²⁴Na in the d5/2–s1/2–d3/2 shell model with a Gaussian force, spin 2

²⁴Na is modelled as three protons and five neutrons outside an inert ¹⁶O core, in the finite basis of the orbits 0d5/2, 1s1/2 and 0d3/2 at ε = 0, 0.9 and 5.1 MeV. They interact only through the force v exp(−r₁₂²/b²), for oscillator orbitals of length b, with v = −36, −24, 12 and 60 MeV in triplet-even, singlet-even, triplet-odd and singlet-odd states. Bound E, the lowest of the 3,312 levels with spin I = 2.

Bounds are rounded outwards (lower ones down, upper ones up). Gaps come from the printed numbers, and each set of other percentages is rounded to sum to 100%, counting any unlisted rest.

Diagonal elements of the interaction V, in MeV:
d5/2–d5/2, J = 0…5: −1.64, 0.65, −0.30, −0.67, −0.03, −2.82
d5/2–s1/2, J = 2, 3: 0.56, −2.78 (T = 0) and −0.89, 0.56 (T = 1)
d5/2–d3/2, J = 1…4: −3.46, −2.22, −0.22, −2.82 (T = 0) and 0.86, 0.18, 0.43, −1.42 (T = 1)
s1/2–s1/2, J = 0, 1: −1.95, −2.93
s1/2–d3/2, J = 1, 2: −2.78, −0.56 (T = 0) and 0.56, −0.41 (T = 1)
d3/2–d3/2, J = 0…3: −0.81, −0.10, −0.09, −2.02
Between J = 0 pairs in d5/2, s1/2, d3/2, V ≈ [−1.64, −0.64, −2.04; −0.64, −1.95, −0.52; −2.04, −0.52, −0.81].

Average over all determinants of protons (d5/2)³, neutrons (d5/2)⁵. Pair counts times means of the unrounded V, isospin 0 then 1, are 8.75·(−1.608) + 19.25·(−0.229) for d5/2–d5/2. With Σε = 0, this centroid, taken without regard to spin, is −18.48.

H is the sum over 28 pairs of V + (ε₁ + ε₂)/7, whose lowest eigenvalues, with their (J, T), are at least −5.047 (1, 0), −3.630 (3, 0), −3.265 (0, 1) and −3.198 (2, 0). So E ≥ 28·(−5.047) ≥ −141.32. By Yang's bound one pair state holds at most 8·18/(2·24) = 3 pairs, so filling the multiplets gives E ≥ 9·(−5.047) + 19·(−3.630) ≥ −114.40.

Minimizing ⟨H⟩ over two-body density matrices that obey necessary conditions gives a lower bound. Coupled to good angular momentum, the matrix has 63 entries, with ⟨I²⟩ = 6 (which fixes the spin only on average) and ⟨T²⟩ ≥ 2. D, Q and G require ⟨O†O⟩ ≥ 0 for O = aa, a†a† and a†a, and T1 and T2 require ⟨O†O + OO†⟩ ≥ 0 for a†a†a† and a†a†a, in blocks labelled by the rank and isospin of O. Where a row's optimum clearly violates a block not yet imposed, one is named. The last row gives up isospin averaging, to fix exactly Z = 3 valence protons.
conditions | blocks, largest size | E ≥ | gap | violated eigenvalue | time
D | 10, 5 | −84.00 | 583% | G(1, 0): −4.1 | 40 ms
DQ | 20, 5 | −83.41 | 576% | G(1, 0): −3.0 | 60 ms
DG | 22, 8 | −38.61 | 110% | T2(3/2, 1/2): −0.17 | 90 ms
DQG | 32, 8 | −38.61 | 110% | T2(3/2, 1/2): −0.17 | 0.1 s
+T1 | 45, 22 | −38.43 | 108% | T2(5/2, 1/2): −0.15 | 0.2 s
+T2 | 60, 66 | −34.43 | 66% | – | 1 s
+sharp Z | 64, 130 | −31.62 | 37% | – | 15 s
From above, diagonalization (17,411 states, 4 s) gives −28.08. So −31.62 ≤ E ≤ −28.08 MeV, with the lower bound from the +sharp Z row, whose own certificate isn't printed. Gaps to that upper bound are shares of 9.60 MeV, the trial state's gain below the centroid.

In the trial state, the DQG certificate's squares make up its gap of 10.53 MeV (G 85%, D 15%). Of its 12 G blocks, these matter most. Listed, from unrounded values, are the lowest eigenvalue at the DQ optimum, the MeV lost if the block is dropped, its squares' value in the trial state, and the main transitions in its leading square.
block | eigenvalue | loss | value | transitions
(1, 1) | −1.00 | 6.3 | 3.65 | 41% d3/2→d5/2, 22% d5/2→d5/2, 17% s1/2→s1/2
(1, 0) | −3.03 | 3.2 | 0.43 | 56% d3/2→d5/2, 22% d3/2→d3/2, 11% s1/2→s1/2
(2, 1) | −0.29 | 2.4 | 1.21 | 27% d3/2→d5/2, 26% d3/2→s1/2, 15% s1/2→d5/2
(3, 0) | −1.53 | 1.1 | 1.24 | 52% d3/2→d5/2, 30% d3/2→d3/2, 9% d5/2→s1/2
(2, 0) | −1.58 | 0.80 | 0.71 | 50% d3/2→s1/2, 28% d3/2→d5/2, 12% s1/2→d3/2
(3, 1) | −0.23 | 0.46 | 1.55 | 34% d5/2→d5/2, 25% d3/2→d5/2, 20% d5/2→s1/2
(0, 1) | −0.66 | 0.11 | 0.15 | 82% d3/2→d3/2, 13% d5/2→d5/2, 5% s1/2→s1/2

The orbits' occupations (uncertified), and the number of pairs in the fullest J = 0 isotriplet:
optimum | d5/2 | s1/2 | d3/2 | pairs
DQ | 4.68 | 2.11 | 1.21 | 17.50
DQG | 4.99 | 1.88 | 1.13 | 1.76
+T1 | 4.80 | 1.88 | 1.33 | 1.79
+T2 | 5.02 | 2.14 | 0.84 | 1.78
diagonalization | 4.95 | 2.46 | 0.59 | 1.50

The lowest level of each of these spins, with the same H, has these two lower bounds and upper bound:
I | DQG | +T2, proton number fixed exactly | E ≤
0 | −38.72 | −31.90 | −26.98
1 | −38.72 | −31.81 | −27.97
2 | −38.61 | −31.62 | −28.08
3 | −38.42 | −31.32 | −27.71
4 | −38.15 | −30.91 | −28.02
5 | −37.79 | −30.35 | −27.43
6 | −37.32 | −29.61 | −26.63
These figures can't order I = 0, 1, 3, 4, 5 or 6 against I = 2.